Weighted cluster bounds for the infinite-U Hubbard model on the two-leg ladder at n = 3/8

Spin-½ electrons move on an infinite one-dimensional lattice with sites A and B in each cell, and the operators c are projected so that no site is doubly occupied. Each cell's bonds, with the far end's cell offset in brackets, are of two types:
  α (legs): A–A(1), B–B(1), with t = 1
  β (rungs): A–B, with t = 1.5
Each site has three bonds.

  H = −Σ_bonds t T_ij,

with T_ij = Σ_σ (c†_iσ c_jσ + h.c.) and n_i = n_i↑ + n_i↓. There are n = 3/8 electrons per site, or 3/4 per cell, and e is the ground-state energy per site. How well do clusters of 2 to 10 sites bound e from below?

Bounds are rounded outwards (lower ones down, upper ones up), and a tiny safety margin can shift even round values. Unless stated otherwise, gaps and percentages come from the printed numbers.

Single bonds. Sharing each site's terms equally among its bonds writes H − μ Σ n_i, with μ = −3, as a sum of two-site operators h.
  α, 2 per cell: h = −T_12 + (n_1 + n_2). With N = 0 to 2 electrons the lowest levels are 0, 0 and 2.
  β, 1 per cell: h = −1.5 T_12 + (n_1 + n_2). The levels are 0, −0.5 and 2.
A cell has ⟨Σ n_i⟩ = 0.75, so e ≥ [2 × (0) − 0.5 − 3 × 0.75]/2 = −1.3750.

Upper bounds come from trial states. Uncorrelated sites, filled at random, have energy 0. A Fermi sea with one fixed spin direction on each site (a net spin of 0.19 per site) gives e ≤ −0.7957. Matrix-product states of bond dimension 16, 40 and 100 give e ≤ −0.9081, −0.9127 and −0.9136. A gap is the distance from a lower bound to −0.9136, relative to the energy 0.9136 gained over the uncorrelated sites.

Anderson's clusters. Averaging a ground state over the lattice's symmetries keeps its energy and gives equivalent terms equal means. All sites are equivalent. So if a cluster operator h has the same total coefficient, for each type of term, as one cell of H − μ Σ n_i, then 2e − 0.75μ = ⟨h⟩, which is at least the lowest level λ of h over all sectors of particle number and Sᶻ. Each bound has its own best μ, and a cluster's means refer to a mixture of the lowest states of h with the right density. The table gives the lower bound on e when each total is shared equally, and when the shares are optimized. Sites are named by position, so B1 is site B of cell 1.
row | sites | shape | bonds | largest sector | equal weights | optimized | gap | seconds
(a) | A0 B0 A1 | path | 1α 1β | 6 | −1.2501 | −1.2018 | 32% | <0.1
(b) | A0 B0 A1 B1 | 4-ring | 2α 2β | 12 | −1.0626 | −1.0626 | 16% | <0.1
(c) | A0 A1 B1 A2 | star | 2α 1β | 12 | −1.1031 | −1.0632 | 16% | <0.1
(d) | A0 B0 A1 B1 A2 | 4-ring, one dangling site | 3α 2β | 30 | −1.0787 | −1.0430 | 14% | <0.1
(e) | A0 B0 A1 B1 A2 B2 | two 4-rings | 4α 3β | 90 | −1.0020 | −0.9892 | 8.3% | <0.1
(f) | A0 B0 A1 B1 A2 B2 A3 | two 4-rings, one dangling site | 5α 3β | 210 | −0.9949 | −0.9714 | 6.3% | 0.2
(g) | A0 B0 A1 B1 A2 B2 A3 B3 | three 4-rings | 6α 4β | 560 | −0.9745 | −0.9543 | 4.5% | 0.2
(h) | A0 B0 A1 B1 A2 B2 A3 B3 A4 | three 4-rings, one dangling site | 7α 4β | 1680 | −0.9752 | −0.9469 | 3.6% | 1
(i) | A0 B0 A1 B1 A2 B2 A3 B3 A4 B4 | four 4-rings | 8α 5β | 4200 | −0.9601 | −0.9407 | 3.0% | 2
With equal weights (d) and (h) each lose to some smaller cluster. Optimized, (g) with 8 sites beats every equal-weight row.

Number the sites as listed, from 1. Row (a) has bonds α 13, β 12. Its optimized weights, at μ = −0.73, round to
  h = −2 T_13 − 1.5 T_12 + 1.36 n_1 − 0.19 n_2 + 0.29 n_3.
With 0, 1, 2, … electrons the lowest levels are about 0.00, −1.855, −1.861, 1.46. The proved minimum gives e ≥ [−1.8608 − 0.73 × 0.75]/2 ≥ −1.2042. A separate certificate, not shown, has less rounded coefficients, and its own minimum over all particle numbers gives −1.2018.

Row (d) has bonds α 13 24 35, β 12 34. Its optimized weights, at μ = −1.73, round to
  h = −0.96 T_13 − 0.46 T_24 − 0.58 T_35 − 0.49 T_12 − 1.01 T_34 + 0.69 n_1 + 0.55 n_2 + 1.21 n_3 + 0.71 n_4 + 0.3 n_5.
The levels are about 0.00, −0.787, −0.789, −0.31, 0.91, 3.46. The proved minimum gives e ≥ [−0.7886 − 1.73 × 0.75]/2 ≥ −1.0431. A separate certificate with less rounded coefficients gives −1.0430.

Row (e) has bonds α 13 24 35 46, β 12 34 56. Its optimized weights, at μ = −0.56, round to
  h = −2(T_13 + T_24 + T_35 + T_46)/4 − 0.56(T_12 + T_56)/2 − 0.94 T_34 + 0.13(n_1 + n_2 + n_5 + n_6)/4 + 0.99(n_3 + n_4)/2.
The levels are about 0.00, −1.06, −1.558, −1.559, −1.33, −0.66, 1.12. The proved minimum gives e ≥ [−1.5590 − 0.56 × 0.75]/2 = −0.9895. A separate certificate with less rounded coefficients gives −0.9892.

Row (h) has bonds α 13 24 35 46 57 68 79, β 12 34 56 78. In its certificate, at μ = −0.93, h is the sum over rows of the coefficient times the average of the operators.
operators | equal share | mean at equal shares (uncertified) | optimized coefficient, rounded
T_ij on α bonds, total −2:
  T_13 | 1/7 | 0.53 | −0.23
  T_24 | 1/7 | 0.52 | −0.22
  T_35 | 1/7 | 0.42 | −0.43
  T_46 | 1/7 | 0.43 | −0.4
  T_57 | 1/7 | 0.48 | −0.34
  T_68 | 1/7 | 0.50 | −0.27
  T_79 | 1/7 | 0.53 | −0.11
T_ij on β bonds, total −1.5:
  T_12 | 1/4 | 0.70 | −0.1
  T_34 | 1/4 | 0.61 | −0.55
  T_56 | 1/4 | 0.62 | −0.62
  T_78 | 1/4 | 0.66 | −0.23
n_i, total 1.86:
  n_1 | 1/9 | 0.40 | 0.06
  n_2 | 1/9 | 0.40 | 0.06
  n_3 | 1/9 | 0.40 | 0.34
  n_4 | 1/9 | 0.39 | 0.32
  n_5 | 1/9 | 0.38 | 0.4
  n_6 | 1/9 | 0.40 | 0.37
  n_7 | 1/9 | 0.46 | 0.18
  n_8 | 1/9 | 0.36 | 0.11
  n_9 | 1/9 | 0.19 | 0.02
The levels are about 0.00, −0.75, −1.12, −1.197, −1.196, −1.11, −0.85, −0.45, 0.43, 1.86. The proved minimum gives e ≥ [−1.1968 − 0.93 × 0.75]/2 ≥ −0.9472. A separate certificate with less rounded coefficients gives −0.9469. Equal weights let ⟨n_7⟩ exceed ⟨n_9⟩ by 0.27, and the optimum brings both to about 0.38.

Reweighting (h) gains 0.0283, or 46% of its gap at equal weights. By the unrounded bounds of separate runs, reweighting only n_i gives 39% of that gain and only T_ij gives 26%.

The gap 0.0333 of (h) splits among the terms of H by the difference of their uncertified means:
term | coefficient per site | mean in the bound | in the best trial state | part of the gap
T_ij on α bonds | −1 | 0.481 | 0.443 | 0.038
T_ij on β bonds | −0.75 | 0.621 | 0.627 | −0.005

Result: −0.9407 ≤ e ≤ −0.9136, a gap of 3.0%. The lower bound comes from row (i), by a separate certificate that is not shown. The best mean-field energy found, −0.7957, is too high by 0.1179 to 0.1450.